Choosing N-representability conditions beyond P, Q and G: 5 electrons in 7 orbitals of the radical B[Si](B)F with its Si–B3 bond stretched to 2.95 Å

The radical B₂FH₄Si (SMILES B[Si](B)F, with its heavy atoms numbered from the left), with its Si–B3 bond stretched from 1.91 to 2.95 Å. Bond lengths in Å: B1–Si 1.91; B3–H7 1.17. We keep 5 electrons in 7 localized ROHF/6-31G orbitals of the doublet, and freeze the other 32. Filled in the mean field: 1 = σ(B3–H7), 2 = σ(Si–B3). Half filled: 3 = π(B1–Si). Empty: 4 = σ*(Si–B3), 5 = p(B3), 6 = π*(B1–Si), 7 = σ*(B3–H7).

H = Σ h_pq E_pq + ½ Σ (pq|rs)(E_pq E_rs − δ_qr E_ps), where E_pq = a_p†a_q + b_p†b_q, and a and b annihilate up and down electrons. Our bounds are for this finite model, defined by these rounded integrals, with h_pq = h_qp, (pq|rs) = (qp|rs) = (rs|pq) and all others zero. Repulsion integrals under 8 were replaced by their mean field. All energies are in millihartree.
h11 = −1902, h22 = −1571, h33 = −1052, h44 = −1371, h55 = −1432, h66 = −734, h77 = −1088, h12 = −39, h14 = 38, h17 = −43, h24 = 90, h27 = −49, h35 = −46, h36 = 147, h47 = 74, h56 = 23
(11|11) = 632, (11|22) = 251, (11|33) = 135, (11|44) = 319, (11|55) = 413, (11|66) = 115, (11|77) = 593, (22|22) = 392, (22|33) = 258, (22|44) = 366, (22|55) = 288, (22|66) = 213, (22|77) = 258, (33|33) = 315, (33|44) = 231, (33|55) = 155, (33|66) = 303, (33|77) = 138, (44|44) = 398, (44|55) = 355, (44|66) = 196, (44|77) = 326, (55|55) = 478, (55|66) = 131, (55|77) = 410, (66|66) = 389, (66|77) = 118, (77|77) = 599
(12|12) = 9, (14|14) = 21, (15|15) = 39, (17|17) = 143, (23|23) = 25, (24|24) = 101, (25|25) = 15, (26|26) = 14, (27|27) = 11, (34|34) = 10, (36|36) = 78, (45|45) = 23, (46|46) = 8, (47|47) = 20, (57|57) = 29
(11|12) = −9, (11|14) = 11, (11|17) = −47, (11|24) = −89, (11|27) = 33, (11|35) = 23, (11|36) = −23, (22|12) = 13, (22|14) = −20, (22|17) = 39, (22|24) = 23, (22|36) = −60, (22|47) = −8, (33|14) = −9, (33|17) = 12, (33|24) = 59, (33|35) = −18, (33|36) = −17, (44|12) = 14, (44|14) = −17, (44|17) = 59, (44|24) = −34, (44|35) = 10, (44|36) = −47, (55|12) = 9, (55|17) = 74, (55|24) = −98, (55|35) = 27, (55|36) = −26, (55|47) = 10, (66|17) = 10, (66|24) = 46, (66|35) = −18, (66|36) = 62, (77|12) = −9, (77|14) = 9, (77|17) = −64, (77|24) = −90, (77|27) = 29, (77|35) = 23, (77|36) = −23
(12|14) = −13, (12|17) = 17, (12|47) = −9, (14|17) = −10, (14|27) = −8, (14|47) = 16, (15|25) = 12, (15|45) = −11, (15|57) = 30, (17|24) = −24, (17|27) = −11, (23|26) = −19, (23|34) = 14, (23|46) = −12, (24|35) = −15, (24|36) = −21, (25|45) = −17, (25|57) = 9, (26|34) = −10, (26|46) = 10, (27|47) = −12, (45|57) = −9

How cheaply can we bound the energy E of the lowest doublet to within 0.4? The variational 2-RDM (two-electron reduced density matrix) lower bound, or bootstrap, is a semidefinite program. Its unknowns are the one- and two-body moments (expectation values), and it minimizes ⟨H⟩ under conditions that the true state meets. The moments that it finds, the minimizer, need not be those of any state. They can be taken real, and averaged over spin rotations and the changes of orbitals' signs that leave H unchanged. For an open shell, averaging over rotations makes the program smaller but the bound weaker. We start with the sum rules ⟨N⟩ = 5, ⟨E_pq N⟩ = 5⟨E_pq⟩ and ⟨S²⟩ = ¾, and with ⟨O†O⟩ ≥ 0 for every O that removes two electrons (the P condition), adds two (Q) or moves one (G). At each step we try further conditions, going on to larger ones, up to a limit, if none gains much. We shortlist them by their results, and from that list keep the cheapest that meets the target, or else the cheapest that gains at least half as much as the best.

For orbital 1, say, α1 = a1†a1, β1 = b1†b1, α1′ = 1 − α1, n1 = E11, m1 = 2 − n1, q1 = n1 − 1, S1 is its spin, and z1, s1 and d1 project on zero, single and double occupation. A configuration lists the number of electrons in each orbital. The upper bound comes from a trial state, here the lowest doublet eigenvector, at −5264.499. Its main configurations, with their weights rounded down, are 2210000 94.7%, 2012000 2.6%, 2111000 0.95%, 0210002 0.71%, 2101010 0.23%, 2101100 0.13%. Numbers are computed in floating point unless they are called proved. Proved bounds are rounded outwards. Unproved energies and gains can be off by 1 in their last digit, as we round them so that they add up. Working uses the printed numbers, an expectation value given without working uses the unrounded moments, and a 0 may be a small number rounded.

Step 1. P, Q and G give −5269.723, which leaves a gap of 5.224. We show a few of the moments, rounded, in units of 10⁻⁴. We mostly pick ones that differ a lot from the trial state's, or that a test below depends on.
moment | meaning | trial state | minimizer
q3 | excess electrons in π(B1–Si) | −42 | −112
m1m2 | holes in σ(B3–H7) times holes in σ(Si–B3) | 32 | 300
m2q3 | holes in σ(Si–B3) times excess electrons in π(B1–Si) | −29 | 81
q3n4 | excess electrons in π(B1–Si) times electrons in σ*(Si–B3) | −41 | 111
q3n5 | excess electrons in π(B1–Si) times electrons in p(B3) | −22 | −132
S2·S3 | spin correlation of σ(Si–B3) and π(B1–Si) | −10 | 48
E42² | a pair from σ(Si–B3) to σ*(Si–B3) | −3172 | −3363
Against the trial state, the minimizer changes the terms of H that move no electrons by +6.04. Among the others, it saves most on moving a pair from σ(Si–B3) to σ*(Si–B3) (−1.93), then an electron from σ(Si–B3) to σ*(Si–B3) (−1.31), then a pair from σ(B3–H7) to σ*(B3–H7) (−1.28).

Erdahl's T1 condition is ⟨O†O + OO†⟩ ≥ 0 for any sum O of products of three annihilators. The three-body terms cancel. T2 is like T1, but for products of a creator followed by two annihilators. The negative eigenvalues of the whole T1 matrix, over spin orbitals, add up to −1356 in those units, with most weight on products of the orbitals 234 (17%), 147 (16%), 233 (11%) and 224 (5%). Those of T2 add up to −7213, led by 2†23 (6%), 2†24 (5%), 4†24 (5%) and 2†17 (5%).

To find the numbered tests, we scan thousands of simple inequalities at the minimizer, and pick a few that it breaks, favouring short ones with a large estimated gain.

(1) X = α3 + β3 + β5 + α6 − α2′ takes integer values, so X(X − 1) ≥ 0.
⟨½X(X − 1)⟩ = ⟨α2′ − α2′α3 − α2′β3 − α2′β5 − α2′α6 + α3β3 + α3β5 + β3β5 + α3α6 + β3α6 + β5α6⟩ = 388 − 198 − 230 − 30 − 27 + 1 + 7 + 2 + 1 + 6 + 14 = −66, which is impossible. The trial state gives 31. Mixing in 66/97 ≈ 68% of the trial state would repair it, so alone it can close at most that much of the gap.

(2) An orbital that is empty or doubly occupied acts as a spin ½ (Anderson's pseudospin), which adding a pair flips. W = ¼[(n3 − 1)(n4 − 1) + (E34² + E43²)] is a product of the pseudospins of π(B1–Si) and σ*(Si–B3). It is ¼ or −¾ if neither is singly occupied, and otherwise 0. So W ≤ ¼(1 − s3).
⟨¼(1 − s3) − W⟩ = ⟨¼ + ¼ q3 − ¼ s3 − ¼ q3n4 − ½ E43²⟩ = 2500 + ¼(−112) − ¼(9887) − ¼(111) − ½(16) = −35.5, which is impossible. The trial state gives 15.5.

Braces limit O to some orbitals. Three sets in braces give the orbitals for each of O's three factors. Doublet or quartet limits O to that spin. We can ask that a few orbitals have a positive reduced density matrix, with only the electron numbers and spins that the other orbitals can complete. Its higher moments are new unknowns, shared with any other condition on those orbitals.
A condition's cost is its number of Lagrange multipliers: one for an equation or inequality, and r(r + 1)/2 for each spin block with r rows, which makes 3724 for P, Q and G. Its least eigenvalue is that of its matrix at the current minimizer, in the moments' units, with a row for each distinct product of operators. Its gain is the rise in the bound when we add it and solve again. A density matrix has a row for each allowed state. Higher moments are chosen to make the least eigenvalue as large as possible, even where kept conditions share them.
To search for good orbitals for a type of condition, we estimate the gains of many choices, solve with up to three of the most promising, and list the best. Other candidates may just take the orbitals of a numbered test. In all we solve with 17 conditions, and list 7.
condition | cost | least eigenvalue | gain
(1) alone | 1 | – | 0.312
density matrix of {2,3} | 15 | −18 | 0.234
T1 on {2,3,4} | 37 | −93 | 0.558
T2 on {3,4} | 39 | −55 | 0.198
(2) for every choice of orbitals | 42 | – | 0.144
quartet T1 on {1,2,4,5,7} | 55 | −30 | 0.247
T2 on {2,4}†{3}{2,3,4,5,6} | 207 | −156 | 1.419
We keep T2 on {2,4}†{3}{2,3,4,5,6}, and the gap falls to 3.805.

Step 2.
moment | meaning | trial state | minimizer
z1 | σ(B3–H7) empty | 93 | 113
m1m2 | holes in σ(B3–H7) times holes in σ(Si–B3) | 32 | 216
m1n5 | holes in σ(B3–H7) times electrons in p(B3) | 70 | 170
S1·S3 | spin correlation of σ(B3–H7) and π(B1–Si) | −2 | 34
E41E72 | electrons from σ(B3–H7) to σ*(Si–B3) and from σ(Si–B3) to σ*(B3–H7) | 66 | 376

The negative eigenvalues of T1 add up to −775, led by 157 (10%), 224 (9%), 234 (8%) and 147 (8%). Those of T2 add up to −4936, led by 2†17 (3%), 4†24 (3%), 3†24 (3%) and 1†12 (3%).

(3) This tests the amplitude for moving two electrons from σ(B3–H7) and σ*(Si–B3) to σ(Si–B3) and σ*(B3–H7) with the T2 operators u = b1†a1a7, v = b2†a1a7 and w = b2†a1a4, writing (u,v) for ⟨u†v + vu†⟩.
(u,u) = ⟨α1β1′α7 + α1′β1α7′⟩ = ⟨α1′ − α1′β1′ − α1′α7 + β1′α7⟩ = 118 − 113 − 92 + 91 = 4
(v,v) = ⟨α1β2′α7 + α1′β2α7′⟩ = ⟨α1′ − α1′β2′ − α1′α7 + β2′α7⟩ = 118 − 57 − 92 + 37 = 6
(w,w) = ⟨α1β2′α4 + α1′β2α4′⟩ = ⟨α1′ − α1′β2′ − α1′α4 + β2′α4⟩ = 118 − 57 − 35 + 313 = 339
(u,v) = ⟨b2†b1α1′ − b2†b1α7⟩ = −11 − 2 = −13
(u,w) = ⟨−a7†b2†b1a4⟩ = −53
(v,w) = ⟨−a7†a4α1′ + a7†a4β2′⟩ = −(−11) + (−33) = −22
For O = 6u + 4v + w, (O,O) = 36(4) + 16(6) + 339 + 48(−13) + 12(−53) + 8(−22) = −857, which is impossible. The trial state gives 237. So alone it can close at most 857/1094 ≈ 78% of the gap.

(4) X = β5 + α7 − α1′ takes integer values, so X(X − 1) ≥ 0.
⟨½X(X − 1)⟩ = ⟨α1′ − α1′β5 − α1′α7 + β5α7⟩ = 118 − 43 − 92 + 10 = −7, which is impossible. The trial state gives 4.5. So alone it can close at most 7/11.5 ≈ 61% of the gap.

(5) W = S1·S2 − 2 S1·S3 vanishes unless σ(B3–H7) has an unpaired electron. If only orbital 2 has one too, W ≥ −¾, and if only 3 has, W ≥ −½. If both have, W is −¼ in the quartet and ¼ ± ½√7 in the doublets. So, rounding down, W ≥ −(9/8) s1.
⟨(9/8) s1 + S1·S2 − 2 S1·S3⟩ = (9/8)(9) + (−10) − 2(34) ≈ −68, which is impossible. The trial state gives 13.

We solve with 20 conditions, and list 11.
condition | cost | least eigenvalue | gain
(4) alone | 1 | – | 0.069
(3) alone | 1 | – | 0.201
T1 on {2,3,4} | 37 | 7.8 | 0.000
T1 on {1,5,7} | 37 | −9.3 | 0.083
T2 on {1,3} | 39 | −41 | 0.024
quartet T1 on {1,2,4,5,7} | 55 | −6.8 | 0.074
density matrix of {1,5,7} | 104 | −0.64 | 0.114
density matrix of {1,2,3} | 104 | −4.5 | 0.041
density matrix of {1,2,7} | 104 | −2.5 | 0.722
T2 on {1,2,3,6}†{1}{4,7} | 172 | −40 | 0.397
(5) for every choice of orbitals | 210 | – | 0.068
The last addition has cut the gain of T1 on {2,3,4} from 0.558 to 0.000. We keep the density matrix of {1,2,7}, and the gap falls to 3.083.

Step 3.
moment | meaning | trial state | minimizer
n6 | electrons in π*(B1–Si) | 36 | 88
m1q3 | holes in σ(B3–H7) times excess electrons in π(B1–Si) | −1 | −106
m2n4 | holes in σ(Si–B3) times electrons in σ*(Si–B3) | 1211 | 1287
m2n6 | holes in σ(Si–B3) times electrons in π*(B1–Si) | 45 | 129
E41E72 | electrons from σ(B3–H7) to σ*(Si–B3) and from σ(Si–B3) to σ*(B3–H7) | 66 | 382

The negative eigenvalues of T1 add up to −505, led by 224 (12%), 234 (11%), 244 (7%) and 124 (6%). Those of T2 add up to −3839, led by 3†24 (3%), 4†24 (3%), 2†24 (3%) and 4†34 (3%).

(6) X = α3 + α4 + α6 − α2′ takes integer values, so X(X − 1) ≥ 0.
⟨½X(X − 1)⟩ = ⟨α2′ − α2′α3 − α2′α4 − α2′α6 + α3α4 + α3α6 + α4α6⟩ = 382 − 179 − 329 − 33 + 137 + 1 + 15 = −6, which is impossible. The trial state gives 7.6. So alone it can close at most 6/13.6 ≈ 44% of the gap.

T2′ extends T2 by letting each of its two squares add its own single annihilators, on any of the same orbitals, to O.
We solve with 45 conditions, and list 12. From a long list like this one we also drop some at random, but never the best of all.
condition | cost | least eigenvalue | gain
(6) alone | 1 | – | 0.039
T1 on {1,5,7} | 37 | −3.6 | 0.019
T2 on {3,6}†{1}{2,7} | 46 | −27 | 0.026
quartet T1 on {2,3,4,6,7} | 55 | −2.3 | 0.002
T2 on {1,2,3,6}†{1}{4,7} | 172 | −26 | 0.041
T1 on {2,3,4,6} | 220 | −19 | 0.170
T2 on {1,2}†{1,2,7}{1,4,7} | 484 | −13 | 0.171
quartet T1 | 630 | −4.1 | 0.006
T1 on {2,3,4,5,6} | 875 | −26 | 0.344
T2 on {2,4,6}†{2,3,4}{3,4,5,6} | 2208 | −38 | 0.510
T1 on {1,2,3,4,5,6} | 2695 | −33 | 0.572
T2′ on {1,2,4,7} | 2928 | −28 | 0.727
We keep T2 on {2,4,6}†{2,3,4}{3,4,5,6}, and the gap falls to 2.573.

Step 4.
moment | meaning | trial state | minimizer
d7 | σ*(B3–H7) doubly occupied | 77 | 82
m1q3 | holes in σ(B3–H7) times excess electrons in π(B1–Si) | −1 | −103
S3·S5 | spin correlation of π(B1–Si) and p(B3) | 0 | −26
S3·S7 | spin correlation of π(B1–Si) and σ*(B3–H7) | −1 | 20
E41E72 | electrons from σ(B3–H7) to σ*(Si–B3) and from σ(Si–B3) to σ*(B3–H7) | 66 | 393
Against the trial state, the minimizer changes the terms of H that move no electrons by +4.58. Among the others, it saves most on moving two electrons from σ(B3–H7) and σ(Si–B3) to σ*(Si–B3) and σ*(B3–H7) (−1.09), then a pair from σ(B3–H7) to p(B3) (−1.03), then an electron from σ(Si–B3) to σ*(Si–B3) (−0.80).

The negative eigenvalues of T1 add up to −458, led by 234 (9%), 233 (8%), 125 (6%) and 224 (6%). Those of T2 add up to −3107, led by 5†25 (3%), 5†45 (3%), 3†17 (3%) and 5†35 (3%).

(7) The spin of π(B1–Si) can couple to σ*(B3–H7) only while that holds one electron, and S3·S7 is −¾ in a singlet and ¼ in a triplet. So S3·S7 ≤ ¼ s7.
⟨¼ s7 − S3·S7⟩ = ¼(19) − 20 = −15.25, which is impossible. The trial state gives 4.8.

(8) This tests the spins and occupations of σ(B3–H7), π(B1–Si) and σ*(B3–H7) with the T2 operators u = a3†a1a7, v = b3†a1b7, w = b3†b1a7 and x = a6†a1a7.
(u,u) = ⟨α1α3′α7 + α1′α3α7′⟩ = ⟨α7 + α1′α3 − α1′α7 − α3α7⟩ = 92 + 30 − 89 − 38 = −5, which is already impossible
(v,v) = ⟨α1β3′β7 + α1′β3β7′⟩ = ⟨β7 + α1′β3 − α1′β7 − β3β7⟩ = 92 + 41 − 88 − 38 = 7
(w,w) = ⟨β1β3′α7 + β1′β3α7′⟩ = ⟨α7 + β1′β3 − β1′α7 − β3α7⟩ = 92 + 30 − 88 − 25 = 9
(x,x) = ⟨α1α6′α7 + α1′α6α7′⟩ = ⟨α7 + α1′α6 − α1′α7 − α6α7⟩ = 92 + 9 − 89 − 8 = 4
(u,v) = ⟨a3†b7†b3a7⟩ = −13
(u,w) = ⟨a1†b3†b1a3⟩ = −11
(u,x) = ⟨a6†a3α1′ − a6†a3α7⟩ = −5 − (−9) = 4
(v,w) = ⟨−a1†b7†b1a7⟩ = −1
(v,x) = ⟨a6†b7†b3a7⟩ = 3
(w,x) = ⟨a6†b1†b3a1⟩ = 2
For O = 2u + v + w − x, (O,O) = 4(−5) + 7 + 9 + 4 + 4(−13) + 4(−11) − 4(4) + 2(−1) − 2(3) − 2(2) = −124, which is impossible. The trial state gives 94. So alone it can close at most 124/218 ≈ 57% of the gap.

The Brillouin conditions are ⟨[H, E_pq]⟩ = 0, which holds in any eigenstate.
We solve with 14 conditions, and list 9.
condition | cost | least eigenvalue | gain
(8) alone | 1 | – | 0.012
T2 on {3,6}†{1}{7} | 13 | −19 | 0.014
density matrix of {3,7} | 15 | −7.3 | 0.007
Brillouin conditions | 21 | – | 0.041
(7) for every choice of orbitals | 42 | – | 0.012
T2 on {3,4,5} | 423 | −16 | 0.025
T1 on {1,2,3,4,5,7} | 2695 | −26 | 0.584
T2 on {3,5,7}†{2,4,5,7}{3,4,5,7} | 2880 | −25 | 0.171
T2′ on {1,2,4,7} | 2928 | −27 | 0.755
We keep T1 on {1,2,3,4,5,7}, and the gap falls to 1.989.

Step 5. The unit is now 10⁻⁵.
moment | meaning | trial state | minimizer
d7 | σ*(B3–H7) doubly occupied | 766 | 801
m1q3 | holes in σ(B3–H7) times excess electrons in π(B1–Si) | −10 | −814
S3·S5 | spin correlation of π(B1–Si) and p(B3) | −1 | −258
S4·S7 | spin correlation of σ*(Si–B3) and σ*(B3–H7) | −84 | −176
E41E72 | electrons from σ(B3–H7) to σ*(Si–B3) and from σ(Si–B3) to σ*(B3–H7) | 658 | 3499

The negative eigenvalues of T1 add up to −1753, led by 126 (14%), 224 (12%), 234 (11%) and 244 (8%). Those of T2 add up to −21356, led by 5†45 (3%), 5†35 (3%), 5†25 (3%) and 7†17 (3%).

(9) The spin of σ*(Si–B3) can couple to σ*(B3–H7) only while that holds one electron. So S4·S7 ≥ −¾ s7.
⟨¾ s7 + S4·S7⟩ = ¾(164) + (−176) = −53, which is impossible. The trial state gives 27.9.

We solve with 15 conditions, and list 10.
condition | cost | least eigenvalue | gain
density matrix of {4,7} | 15 | −18 | 0.033
(9) for every choice of orbitals | 42 | – | 0.013
T2 on {3,4,7} | 423 | −154 | 0.039
density matrix of {1,2,4,7} | 847 | −3.5 | 0.601
density matrices of {1,2,4,7} and {2,3,4,6} | 1694 | −5.0 | 1.054
T1 on {1,2,3,4,5,6} | 2695 | −109 | 0.139
T2′ on {1,2,4,7} | 2928 | −126 | 0.504
quartet T2 on {1,2,4,5,7}†{1,3,4,5,6,7}{2,3,4,5,6,7} | 5565 | −201 | 0.420
all of T1 | 6958 | −176 | 0.369
T2 on {1,2,4,5,7}†{1,2,3,4}{1,4,5,6,7} | 19945 | −211 | 0.452
We keep the density matrix of {1,2,4,7}, and the gap falls to 1.388.

Step 6. The unit is now 10⁻⁴.
moment | meaning | trial state | minimizer
d5 | p(B3) doubly occupied | 23 | 33
m1q3 | holes in σ(B3–H7) times excess electrons in π(B1–Si) | −1 | −89
S3·S5 | spin correlation of π(B1–Si) and p(B3) | 0 | −23
E32E62 | electrons from σ(Si–B3) to π(B1–Si) and from σ(Si–B3) to π*(B1–Si) | 241 | 350
E42E53 | electrons from σ(Si–B3) to σ*(Si–B3) and from π(B1–Si) to p(B3) | 507 | 694

The negative eigenvalues of T1 add up to −152, led by 126 (17%), 234 (13%), 224 (9%) and 116 (9%). Those of T2 add up to −1669, led by 5†25 (4%), 5†45 (4%), 5†35 (4%) and 6†47 (3%).

(10) This tests the amplitude for moving an electron from π(B1–Si) to p(B3) with the T2 operators u = b5†a3a5 and v = b3†a3a5.
(u,u) = ⟨α3α5β5′ + α3′α5′β5⟩ = ⟨β5 + α3α5 − α3β5 − α5β5⟩ = 46 + 0 − 16 − 33 = −3, which is already impossible
(v,v) = ⟨α3β3′α5 + α3′β3α5′⟩ = ⟨β3 − α3β3 + α3α5 − β3α5⟩ = 4964 − 8 + 0 − 16 = 4940
(u,v) = ⟨b5†b3 − b5†b3α3 − b5†b3α5⟩ = 186 − 6 − (−4) = 184
For O = 20u − v, (O,O) = 400(−3) + 4940 − 40(184) = −3620, which is impossible. The trial state gives 4864.

We solve with 6 conditions, and list 5.
condition | cost | least eigenvalue | gain
T2 on {3,5}†{3}{5} | 13 | −9.8 | 0.011
density matrix of {3,5} | 15 | −2.5 | 0.011
quartet T1 | 630 | −5.9 | 0.019
density matrix of {2,3,4,6} | 847 | −0.45 | 0.453
all of T1 | 6958 | −15 | 0.279
We keep the density matrix of {2,3,4,6}, and the gap falls to 0.935.

Step 7.
moment | meaning | trial state | minimizer
d5 | p(B3) doubly occupied | 23 | 31
m1n6 | holes in σ(B3–H7) times electrons in π*(B1–Si) | 1 | 47
S3·S5 | spin correlation of π(B1–Si) and p(B3) | 0 | −18
E53 | an electron from π(B1–Si) to p(B3) | 232 | 340
E42E53 | electrons from σ(Si–B3) to σ*(Si–B3) and from π(B1–Si) to p(B3) | 507 | 660
Against the trial state, the minimizer changes the terms of H that move no electrons by +1.92. Among the others, it saves most on moving two electrons from σ(Si–B3) and π(B1–Si) to σ*(Si–B3) and p(B3) (−0.46), then an electron from σ(Si–B3) to σ*(Si–B3) (−0.34), then a pair from σ(B3–H7) to p(B3) (−0.30).

The negative eigenvalues of T1 add up to −75, led by 233 (15%), 126 (12%), 125 (10%) and 116 (9%). Those of T2 add up to −1074, led by 5†25 (6%), 5†45 (5%), 5†35 (5%) and 5†26 (4%).

(11) This tests the amplitude for moving an electron from π(B1–Si) to p(B3) with the T2 operators u = b5†b4a5, v = b3†b2a5, w = b3†b4a5 and x = b5†b2a3.
(u,u) = ⟨β4α5β5′ + β4′α5′β5⟩ = ⟨β5 + β4α5 − β4β5 − α5β5⟩ = 8
(v,v) = ⟨β2β3′α5 + β2′β3α5′⟩ = ⟨α5 + β2′β3 − β2′α5 − β3α5⟩ = 187
(w,w) = ⟨β3′β4α5 + β3β4′α5′⟩ = ⟨β3 − β3β4 − β3α5 + β4α5⟩ = 4828
(x,x) = ⟨β2α3β5′ + β2′α3′β5⟩ = ⟨α3 − β2′α3 + β2′β5 − α3β5⟩ = 4805
(u,v) = ⟨b3†b4†b5b2⟩ = 28
(u,w) = ⟨b5†b3 − b5†b3β4 − b5†b3α5⟩ = 179
(u,x) = ⟨a5†b4†b2a3⟩ = 162
(v,w) = ⟨−b4†b2β3 + b4†b2α5⟩ = −93
(v,x) = ⟨−a5†b5†b3a3⟩ = 2
(w,x) = 0
For O = 20u − 3v − w − x, (O,O) = 400(8) + 9(187) + 4828 + 4805 − 120(28) − 40(179) − 40(162) + 6(−93) + 6(2) + 2(0) = −3030, which is impossible. The trial state gives 2773.

We solve with 6 conditions, and list 5.
condition | cost | least eigenvalue | gain
(11) with any coefficients | 10 | −9.2 | 0.055
density matrix of {2,3,4,5} | 847 | −0.43 | 0.218
all of T1 | 6958 | −9.9 | 0.175
T2 on {2,3,4,5,6} | 9150 | −15 | 0.207
T2 on {3,5,6,7}†{1,2,3,4}{3,4,5,6,7} | 12786 | −15 | 0.164
We keep the density matrix of {2,3,4,5}, and the gap falls to 0.717.

In one more step we solve with 4 conditions, but the one that we would keep narrows the gap by only 9%. We stop without it.

These seven additions cost 7755, and fall short of the target. Leaving out each addition in turn would lose 0.000, 0.000, 0.011, 0.096, 0.805, 0.483 and 0.218. For comparison, P, Q and G would leave 2.115 with all of T1 at a cost of 6958, or 0.137 with all of T2′ at a cost of 74781.

For the member of the multiplet with Sz = S, which S₊ annihilates, instead of the average over rotations, P, Q and G alone would cost 10675 and leave an energy gap of 2.576.

For the conditions that we kept, the Lagrange multipliers write H as a constant plus terms with nonnegative expectation values (a sum-of-squares certificate, too long to print). Rounding them and the trial state, checking in exact arithmetic and rounding the result outwards proves −5265.216 ≤ E ≤ −5264.498.
Evaluating the certificate in the trial state shows where the remaining gap is, rounded so as to add up: 0.086 in P, 0.048 in Q, 0.252 in G, 0.004 in the density matrix of {1,2,7}, 0.035 in T2 on {2,4,6}†{2,3,4}{3,4,5,6}, 0.095 in T1 on {1,2,3,4,5,7}, 0.062 in the density matrix of {1,2,4,7}, 0.049 in the density matrix of {2,3,4,6} and 0.086 in the density matrix of {2,3,4,5}. The other condition has under 0.001.